Exactly solvable pieces for the mixed-spin (1/2, 5/2) Heisenberg model on the rutile net, J = (1, 1)

Spins 1/2 (A sites) and 5/2 (B sites) sit on the infinite rutile net (six- and three-coordinated sites). Its 3D cell has six sites (A1, A2, B1 to B4), and B3(−1,1,0) is B3 shifted by (−1,1,0) cells. Each cell's twelve bonds form two symmetry classes:
class 1, J₁ = 1: A1–B1, A1–B4, A2–B2, A2–B3(−1,1,0) (making three-site paths)
class 2, J₂ = 1: A1–B2, A1–B2(0,0,−1), A1–B3, A1–B3(0,0,−1), A2–B1(−1,0,0), A2–B1(−1,0,1), A2–B4(0,1,0), A2–B4(0,1,1) (making one-dimensional strands)
H = Σ J Sᵢ·Sⱼ counts each bond once, with ħ = 1. Bound the ground-state energy per site, e.

Decimal bounds are rounded outwards (lower ones down, upper ones up). Gaps and percentages come from the printed numbers.

Let cₖ be the mean of ⟨S·S⟩ over class k. The classes have 2/3 and 4/3 bonds per site, so e = (2/3)c₁ + (4/3)c₂. An operator inequality on a small piece, averaged over its symmetry copies, constrains c₁ and c₂ in any state. Minimizing e under such constraints gives a lower bound. A piece's sites are numbered as listed, and a sum of spins shares its letter with its quantum number.

Single bonds allow −7/4 ≤ c₁, c₂ ≤ 5/4 for spins 1/2 and 5/2, so e ≥ −7/2, with the optimum c = (−7/4, −7/4).

Stars.
(a) On the six-arm star {A1, B1, B2, B3, B4, B2(0,0,−1), B3(0,0,−1)}, K = S₂+…+S₇ and T = S₁+K give S₁·K = (1/2)T(T+1) − (1/2)K(K+1) − 3/8, with minimum −8 at (K, T) = (15, 29/2) (next −15/2 at (14, 27/2), then −7 at (13, 25/2)). Its bonds 1–2, 1–5 (class 1) and 1–3, 1–4, 1–6, 1–7 (class 2) give 2c₁ + 4c₂ ≥ −8, which the last optimum's −21/2 violates.
By (a), e = (1/3)(2c₁ + 4c₂) ≥ −8/3, now at c = (−5/4, −11/8).

Complete multipartite pieces.
(b) On the square {A1, A1(0,0,1), B2, B3} (opposite corners first), K = S₁+S₂, L = S₃+S₄ and T = K+L give K·L = (1/2)T(T+1) − (1/2)L(L+1) − (1/2)K(K+1), with minimum −6 at (K, L, T) = (1, 5, 4) (next −5 at (1, 4, 3)). Its four bonds of class 2 give 4c₂ ≥ −6, which the last optimum's −11/2 satisfies.
They gain nothing, as c = (−5/4, −11/8) still satisfies the one inequality kept for these pieces.

Trial states give upper bounds.
Put B1, B2, B3 and B4 down and A1 and A2 up in every cell. Then 4 of 4 and 8 of 8 bonds are antiparallel, so c = (−5/4, −5/4) and e ≤ −5/2 = −2.5.
On each antiparallel bond, with i up and j down, now apply exp(−2iθ SˣᵢSʸⱼ), and write s = sin θ, u = cos θ. These gates commute, and a partner of spin S shortens a site's mean spin by u^(2S). Summing 2S over a site's partners gives m = 30 (A1, A2) and 3 (B1, B2, B3, B4). With g = uᵐ⁻¹, a gated bond's ⟨S·S⟩ is multiplied by gᵢgⱼ + s(gᵢ + gⱼ):
  c₁ = −(5/4)u³¹ − (5/4)su² − (5/4)su²⁹
  c₂ = −(5/4)u³¹ − (5/4)su² − (5/4)su²⁹
At s = 0.06, c ≈ (−1.32795, −1.32795) and e ≤ −2.6559.

Each row keeps the pieces above it, except in the last column. Gaps run from the exact fractions above to the −2.6559 of the gated state, relative to its magnitude.
pieces added | inequalities kept for these pieces (the strongest for each left side) | e ≥ | gap | e ≥ from these and single bonds
single bonds | 4 | −3.5000 | 32% | −3.5000
stars | 6 | −2.6667 | 0.41% | −2.6667
complete multipartite pieces | 1 | −2.6667 | 0.41% | −3.1667
The last column also rests on:
  for complete multipartite pieces, e = (2/3)c₁ + (1/3)(4c₂) ≥ −7/6 − 2 = −19/6
Of the inequalities kept in all rows together, five aren't printed above, as no bound in the table needs them.

So −2.6667 ≤ e ≤ −2.6559. With e ≤ −2.6559, the inequalities above force c₁ ≤ −0.983; −1.500 ≤ c₂ ≤ −1.116.

Varying J₂ alone also uses:
  2c₁ ≥ −3, from equal weights on the two-arm star {A1, B1, B4}
  4c₂ ≥ −11/2, from equal weights on the four-arm star {A1, B2, B3, B2(0,0,−1), B3(0,0,−1)}
The bound is then a broken line:
J₂ | optimal c | e ≥
0 to 1 | (−3/2, −5/4) | −1 − (5/3)J₂
1 to 2 | (−5/4, −11/8) | −5/6 − (11/6)J₂